The π population of C9 in quinoxaline from energy bounds alone

Quinoxaline, C₈H₆N₂, has the SMILES c1ccc2nccnc2c1, whose order numbers its heavy atoms. It is held planar, with these (y, z) in Å and their images under y → −y: C1 (−0.71, −2.23), C3 (1.41, −1.04), C4 (0.72, 0.20), N5 (1.42, 1.37), C6 (0.71, 2.47). Hydrogens lie on the outer bisectors, with C–H = 1.09 Å. Ĥ is the Coulomb Hamiltonian of 8 of its 10 valence π electrons (60 electrons in all are frozen) in 8 orbitals: π₂² π₃² π₄² π₅² of Hartree–Fock (RHF) in 6-31G, and the lowest 4 of the 5 virtual π combinations closest to the STO-3G space. Its rounded integrals define a finite-basis problem, not the continuum one. Energies are in mEh, with totals counted from E(RHF) = −415.158 Eh. The Fock levels are π₂ −479 (20% each on C1 and C2), π₃ −459 (28% each on N5 and N8), π₄ −341 (19% each on C4 and C9), π₅ −325 (28% each on C10 and C3), π₆ 125 (22% each on N5 and N8), π₇ 180 (21% each on C4 and C9), π₈ 254 (23% each on C10 and C3) and π₉ 343 (19% each on C6 and C7). Percentages are uncertified weights of orbitals on atoms and, below, of vectors in excitations i → a of the RHF determinant (only the largest are listed).

ψ is the lowest of 900 ¹A₁ states (in C₂v), and A is the π population of C9, the number of electrons in its atomic orbital, averaged over its C₂v images. Operators are projected on these states. Atomic orbitals are the valence STO-3G functions, projected on all valence π orbitals, inactive ones included, and Löwdin-orthogonalized. Enclose ⟨A⟩ in ψ from the concavity of the lowest energy of Ĥ + λA, using a sharp floor under the second level and these trial states, found anew at each λ in fixed orbitals: configuration interaction truncated by excitation rank. Bounds are rounded outwards. Widths are taken from the printed bounds; other table entries, intermediate steps and diagnostics use unrounded values.

As exceptions, the worked example's bounds on ⟨A⟩, its δ, each λ* and ratios quoted in the text come from the printed numbers. The Ritz bound U is rounded up, and Temple's L down.

Shell by shell, RHF gives 0.3433 (frozen electrons) + 2×0.0234 (π₂) + 2×0.0925 (π₃) + 2×0.1943 (π₄) + 2×0.0165 (π₅) ≈ 0.997. A's spectrum lies between A₋ = 0.34 and A₊ = 1.65. With ψ as a trial state, the lowest ¹A₁ level of Ĥ + λ(A − 1) obeys E₀(λ) ≤ E₀(0) + λ(⟨A⟩ − 1). So ⟨A⟩ is enclosed by a Ritz bound U ≥ E₀(0) and Temple's L = E − σ²/(β − E) ≤ E₀(±λ), where E and σ are a trial state's mean energy and spread. β is the second level (at λ = 0, 49% π₄ → π₆) rounded down, and is proved by an untimed Cholesky factorization after lifting the lowest state. λ is in mEh.

CISDT (289 functions) has U = −76.2. At λ = 500, L = −119.92 − 76.267²/(83 + 119.92) ≈ −148.6, so ⟨A⟩ ≥ 1 + (−148.6 + 76.2)/500 ≈ 0.85. At λ = −500, L = −114.01 − 74.888²/(105 + 114.01) ≈ −139.7, so ⟨A⟩ ≤ 1 + (−76.2 + 139.7)/500 ≈ 1.13.
λ | E | σ | β | L | ⟨A⟩
−2000 | −659.5 | 139 | −540 | −822.2 | ≤ 1.38
−1000 | −232.2 | 71.7 | −49 | −260.4 | ≤ 1.19
−500 | −114.0 | 74.9 | 105 | −139.7 | ≤ 1.13
−200 | −81.7 | 83.2 | 155 | −111.0 | ≤ 1.18
−100 | −77.3 | 84.8 | 161 | −107.6 | ≤ 1.32
0 | −76.2 | 85.5 | 161 | −107.1 | –
100 | −78.3 | 85.1 | 156 | −109.3 | ≥ 0.66
200 | −83.7 | 83.8 | 144 | −114.6 | ≥ 0.80
500 | −119.9 | 76.3 | 83 | −148.6 | ≥ 0.85
1000 | −248.0 | 75.2 | −89 | −283.7 | ≥ 0.79
2000 | −699.2 | 145 | −611 | −938.7 | ≥ 0.56

Summed over excited states, the uncertified curvature −E₀″(0) is χ = 2×0.0549²/243 (49% π₄ → π₆) + 2×0.0662²/425 (21% π₅² → π₆²) + 2×0.192²/473 (26% π₂ → π₈) + 2×0.108²/486 (22% π₅ → π₉) + … ≈ 0.000311. If the uncertainty δ = U − L(0) = 30.9 and χ stayed constant, ±λ would give a width of 2δ/λ + χλ, which is least, 0.28, at λ* = √(61.8/0.000311) ≈ 450. Of the actual 0.28, rounding aside, about 58% comes from curvature, 34% from the errors of L and the rest from the error of U.

For each trial space, trying round λ in a range set by λ*, the excitation gap and A's spread, and with the width in units of 0.00169, the distance from RHF's 0.99653 to the uncertified true 0.99484:
trial | dimension | ms each | δ | λ* | best λ tried | lower | upper | width
RHF | 1 | <0.1 | 380 | 1600 | ±500 | A₋ | A₊ | 780
CISD | 81 | 0.5 | 35 | 470 | ±500 | 0.78 | 1.20 | 250
CISDT | 289 | 4 | 31 | 450 | ±500 | 0.85 | 1.13 | 170
CISDTQ | 611 | 23 | 1.4 | 95 | ±100 | 0.964 | 1.025 | 36
CISDTQ5 | 819 | 56 | 1.1 | 84 | ±100 | 0.968 | 1.022 | 32
CISDTQ56 | 891 | 56 | 0.010 | 8.0 | ±10 | 0.9922 | 0.9975 | 3.1

From CISDT to CISDTQ56, δ shrinks 3100-fold and the width 53-fold. Of the uncertified shift, −0.00169, changes of occupation (chiefly π₃ −0.054, π₄ −0.066, π₅ −0.084, π₆ +0.091 and π₇ +0.064) supply −0.00049. The other −0.00120 is off-diagonal, A_pq times the density matrix, with its largest terms from π₃–π₇ (2×0.139×0.00376 ≈ 0.0010), π₃–π₅ (2×0.0390×0.0124 ≈ 0.00097) and π₄–π₆ (2×0.0372×(−0.0119) ≈ −0.00089).